Is there a bond in the 5fπ state of LiHe⁴⁺?

An electron in ℝ³ has H = −½Δ − 3/r_A − 2/r_B in atomic units, with A and B fixed R apart. In ξ = (r_A+r_B)/R and η = (r_B−r_A)/R, the level that becomes 5f in the united atom, 5fπ, has axial angular momentum m = 1, one node in ξ and 2 nodes in η. With its energy E(R), does W = E + 6/R have a well, or dip under its limit at infinite R?

Bounds are rounded outwards (lower ones down, upper ones up), with distances after "good to" rounded up. The percentage and the limit on t come from the printed numbers, and are rounded down.

3pπ, 4dπ and 5fπ never cross, so at large R they end at −1/2 (n = 3 on A), −9/32 (n = 4 on A) and −2/9 (n = 3 on B), 5fπ with parabolic numbers n₁ = 1, n₂ = 0. There W ≈ −2/9 + 3/R + 27/(4R²) + 27/(4R³) (uncertified), which repels at long range through the charges 3 and 1 of the fragments.

With E = −2p²/R², 2r_Ar_B(H−E) is the sum of X = −∂(ξ²−1)∂ + 1/(ξ²−1) + p²(ξ²−1) − 5Rξ on ξ > 1 and Y = −∂(1−η²)∂ + 1/(1−η²) + p²(1−η²) − Rη on |η| < 1. X's second eigenvalue α and Y's third β grow with p and cancel at the level, so 5fπ lies above a trial energy exactly when α + β > 0 there. On Laguerre and Legendre series, X and Y are diagonal plus a sum of squares. Dropping the squares beyond a cut gives exact floors under α and β, and zeroing the coefficients beyond it gives ceilings. At R = 94, cuts at N Laguerre and L Legendre terms give:
N | L | W ≥ | W ≤ | above −2/9?
3 | 10 | −0.5542 | −0.1429 | undecided
3 | 12 | −0.4115 | −0.1746 | undecided
3 | 14 | −0.2878 | −0.1867 | undecided
3 | 16 | −0.2086 | −0.1889 | yes
3 | 18 | −0.1903 | −0.1894 | yes
3 | 20 | −0.1898 | −0.1895 | yes

By the virial theorem the product RE falls as R grows, with slope −⟨−½Δ⟩. So a floor under E at R keeps W ≥ −2/9 inwards as far as (RE + 6)/(−2/9). From R = 120:
E(120) ≥ −0.247, so RW ≥ 120×(−0.247) + 6 = −23.64, good to 107.
E(107) ≥ −0.25, so RW ≥ 107×(−0.25) + 6 = −20.75, good to 94.
E(94) ≥ −0.254, so RW ≥ 94×(−0.254) + 6 = −17.876, good to 81.
E(81) ≥ −0.259, so RW ≥ 81×(−0.259) + 6 = −14.979, good to 68.
E(68) ≥ −0.265, so RW ≥ 68×(−0.265) + 6 = −12.02, good to 55.
E(55) ≥ −0.275, so RW ≥ 55×(−0.275) + 6 = −9.125, good to 42.
E(42) ≥ −0.29, so RW ≥ 42×(−0.29) + 6 = −6.18, good to 28.
E(28) ≥ −0.322, so RW ≥ 28×(−0.322) + 6 = −3.016, good to 14.
E(14) ≥ −0.408, so RW ≥ 14×(−0.408) + 6 = 0.288, which isn't negative.
These 9 steps (0.2 s) prove W ≥ −2/9 for all R ≤ 120. They exclude neither a well above −2/9 nor one beyond 120. The 3/R alone would allow steps of 3/(2/9) ≈ 13.5; the first is 13, and the shortest but the last 13.

At R = 94, E ≤ −0.25337 lies at least 0.0311 under −2/9, which is at least 48.7% of the repulsion 6/94. Multiplying both charges by t and dividing R by t multiplies E by t² and the repulsion by t³, so 5fπ would dip under its limit for t < 0.487.